Temple and Schur bounds for Mn₆ as a Möbius ladder with 3 rungs

Sites 1, 3, 5 are Mn⁴⁺ (s = 3/2); sites 2, 4, 6 are Mn³⁺ (s = 2). H = Σ J Sᵢ·Sⱼ over 9 bonds (model values, cm⁻¹):
J = 80 on 1–4
J = 60 on 1–2, 1–6, 2–3, 2–5, 3–4, 3–6, 4–5, 5–6
Bound E(S), the lowest energy of total spin S, and find the ground state's spin.

Bounds are rounded outwards (lower ones down, upper ones up), and the squared elements w and the terms of Schur's sum are rounded up. Errors and differences come from the printed numbers.

With S(…) summing spins, H is H₀ = 60 S(1,3,5)·S(2,4,6) plus V = 20 S₁·S₄. If S(1,5), S(1,3,5), S(2,6) and S(2,4,6) have spins a, b, c and d, H₀ has Kambe's levels ε = −30 b(b+1) − 30 d(d+1) + 30 S(S+1). Also 20 S₁·S₄ ≥ −20×(3/2)×(2 + 1) = −90.

By Weyl, a sector's nth level is at least its nth ε − 90; ρ is this bound for n = 2. Its first Kambe state has ⟨H⟩ = η ≥ E, where each bond of V adds J × projection factors × the dot product of the groups it joins. V's squared elements w to other states follow from 6j symbols, and only nonzero ones are listed. Temple gives E ≥ η − Σw/(ρ − η) if η < ρ. The Schur complement gives E ≥ L if L < ρ and Σ w/(ε − 90 − L) ≤ η − L.

S = 3/2, 151 multiplets: (a, b, c, d) = (3, 9/2, 4, 6) at ε = −1890, (3, 9/2, 3, 5) at −1530, (3, 9/2, 4, 5) at −1530, (2, 7/2, 3, 5) at −1260, …
  η = −1890 + 20×(1/3)×(1/3)×(−63/2) = −1960, and ρ = −1620.
  To (3, 9/2, 4, 5) at −1530: w = 20²×13/66 < 78.788
  To (2, 7/2, 4, 5) at −1260: w = 20²×13/11 < 472.73
  To (3, 7/2, 4, 5) at −1260: w = 20²×13/33 < 157.58
  Temple: E ≥ −1960 − 709.098/340 ≥ −1962.09.
  Schur: L = −1961.27 works, as 78.788/341.27 + 472.73/611.27 + 157.58/611.27 ≤ 0.2309 + 0.7734 + 0.2578 = 1.2621 ≤ 1.27.

S = 5/2, 183 multiplets: (a, b, c, d) = (3, 9/2, 4, 6) at ε = −1740, (2, 7/2, 4, 6) at −1470, (3, 7/2, 4, 6) at −1470, (3, 9/2, 3, 5) at −1380, …
  η = −1740 + 20×(1/3)×(1/3)×(−29) = −16240/9, between −1804.445 and −1804.444, and ρ = −1560.
  To (2, 7/2, 4, 6) at −1470: w = 20²×35/108 < 129.7
  To (3, 7/2, 4, 6) at −1470: w = 20²×35/324 < 43.21
  To (3, 9/2, 4, 5) at −1380: w = 20²×448/891 < 201.2
  To (2, 7/2, 4, 5) at −1110: w = 20²×637/594 < 429
  To (3, 7/2, 4, 5) at −1110: w = 20²×637/1782 < 143
  Temple: E ≥ −1804.445 − 946.11/244.444 ≥ −1808.32.
  Schur: L = −1806.69 works, as 129.7/246.69 + 43.21/246.69 + 201.2/336.69 + 429/606.69 + 143/606.69 ≤ 0.526 + 0.176 + 0.598 + 0.708 + 0.236 = 2.244 ≤ 2.245.

Diagonalization certifies −1961.12928 ≤ E(3/2) ≤ −1961.12927. Errors from that upper end, relative to η − E ≈ −1960 + 1961.12927 = 1.12927, with Schur and Ritz keeping the lowest Kambe states exactly:
  Weyl: ≥ −1980 (1671%)
  Temple: ≥ −1962.09 (85%)
  1 state: ≥ −1961.27 (12%), ≤ −1960 (100%)
  3 states: ≥ −1961.223 (8.3%), ≤ −1960.20 (82%)
  7 states: ≥ −1961.12956 (0.026%), ≤ −1961.1260 (0.29%)
  10 states: ≥ −1961.12954 (0.024%), ≤ −1961.1261 (0.28%)
  20 states: ≥ −1961.12943 (0.014%), ≤ −1961.1272 (0.18%)
Second-order perturbation theory, −1960 − 78.788/360 − 472.73/630 − 157.58/630 ≈ −1961.219, is too low by 7.9% of η − E.

For other spins Weyl gives E(1/2) ≥ −1710 from (3, 9/2, 3, 5), E(7/2) ≥ −1620 from (3, 9/2, 4, 6), E(9/2) ≥ −1350 from (3, 9/2, 4, 6), and no less for the rest. So S = 3/2 is lowest, by between −1806.69 + 1961.12927 = 154.43927 and −1804.444 + 1961.12928 = 156.68528 cm⁻¹.